12 repelling beads joined by 14 springs

Classical beads a to l move in a plane. Each of the springs ab, aj, bc, bi, cd, cl, de, ef, fg, fk, gh, gj, hi, kl has the energy r²/2, and each of the 66 pairs of beads adds −ln r, r being their distance. Springs can cross. Enclose the lowest energy E₀.

Bounds are rounded outwards (lower ones down, upper ones up), the best c down, and energies in other dimensions up. Unless stated otherwise, gaps come from the printed bounds.

For any w > 0, −ln r ≥ m(w) − wr²/2 with m = (1 + ln w)/2, and equality at w = 1/r². Giving each pair a weight w leaves Σ m(w) plus a quadratic form in the positions, with the matrix Ω = L − L(w), where L is the springs' graph Laplacian and L(w) that of the weights. So Ω ⪰ 0 proves E₀ ≥ Σ m(w).

Equal weights. The degrees are 2, 3, 3, 2, 2, 3, 3, 2, 2, 2, 2, 2, and det(λ − L) = λ(λ − 1)³(λ − 2)(λ − 3)³(λ − 4)(λ − 5)(λ² − 5λ + 2). Its lowest nonzero root, 0.4384, must cover the eigenvalue 12w of L(w), so w = 0.03653 (rounded down) and E₀ ≥ −76.22.

Paths. There are 14, 20, 22, 10 pairs at graph distances D = 1, 2, 3, 4. Try w = c/D². By Cauchy–Schwarz a pair's r² is at most D times the sum of r² along a shortest path, so it loads each spring there by c/D, shared equally among such paths. The loads, divided by c, are
bc fg: 1 + 4/2 + 8/3 + 5/4 = 6.9167
ab bi cd cl ef fk gh gj: 1 + 3/2 + (9/2)/3 + (5/2)/4 = 4.625
aj de hi kl: 1 + 2/2 + (7/2)/3 + (5/2)/4 = 3.7917
Loads up to 1 keep Ω ⪰ 0, so c ≈ 0.1446. The unrounded c gives m ≈ −0.4670, −1.1601, −1.5656, −1.8533 and E₀ ≥ −82.72. Testing Ω directly allows c = 0.2358, for −66.58.

Free weights. E is convex in the Gram matrix of the beads, so its minimum in 11 dimensions is easy to find, and its unrounded distances give the best w, here rounded down.
pairs | D | r | w | m | r in 2D
ab bi cd cl ef fk gh gj | 1 | 2.085 | 0.23 | −0.2348 | 1.19–2.68
aj de hi kl | 1 | 1.742 | 0.329 | −0.0558 | 1.82–1.88
bc fg | 1 | 3.090 | 0.104 | −0.6317 | 3.13
ac bd bl ci eg fh fj gk | 2 | 4.758 | 0.0441 | −1.0606 | 4.32–5.54
ag bh bj ce ck df fl gi | 2 | 3.181 | 0.0988 | −0.6573 | 2.05–3.83
ai dl ek hj | 2 | 2.625 | 0.145 | −0.4655 | 1.76–1.84
ad al di eh ej hk il jk | 3 | 6.206 | 0.0259 | −1.3268 | 5.46–7.56
af be bk ch cj dg fi gl | 3 | 5.331 | 0.0351 | −1.1748 | 4.29–6.01
ah dk el ij | 3 | 3.151 | 0.1 | −0.6513 | 1.53–3.31
bg cf | 3 | 3.314 | 0.091 | −0.6984 | 3.47
ae ak dh dj ei hl ik jl | 4 | 6.446 | 0.024 | −1.3649 | 4.79–7.81
bf cg | 4 | 4.531 | 0.0487 | −1.0110 | 4.51–4.84
Ω has the diagonal 0.918, 1.94, 1.94, 0.918, 0.918, 1.94, 1.94, 0.918, 0.918, 0.918, 0.918, 0.918, and exact elimination finds only the positive pivots 0.918, 1.29, 1.37, 0.527, 0.212, 0.198, 0.169, 0.321, 0.003, 0.002, 0.007. So E₀ ≥ −55.93. Weights of 14 digits (<0.01 s) give −55.86, and with the best of 150 descents in 2D,
−55.86 ≤ E₀ ≤ −52.92.

Relative to the spring energy, which the virial theorem fixes at 33, the gap is 71% with equal weights, 90% with paths, 41% with the best c and 8.9% with free weights. The relaxed optimum spans 4 dimensions (numerically), with Σx² = 79.7, 17.1, 6.89, 6.89 along its principal axes. The trial has Σx² = 93.1, 22.6. Of the gap, from unrounded values, 6.1% is the quadratic form Ω, and the tangents lose 93.9%, led by the rows of ah (23.4%), ab (21.6%) and ai (15.4%). The best energies found in 1D (−42.60) and in 3D (−55.83) obey the same bound.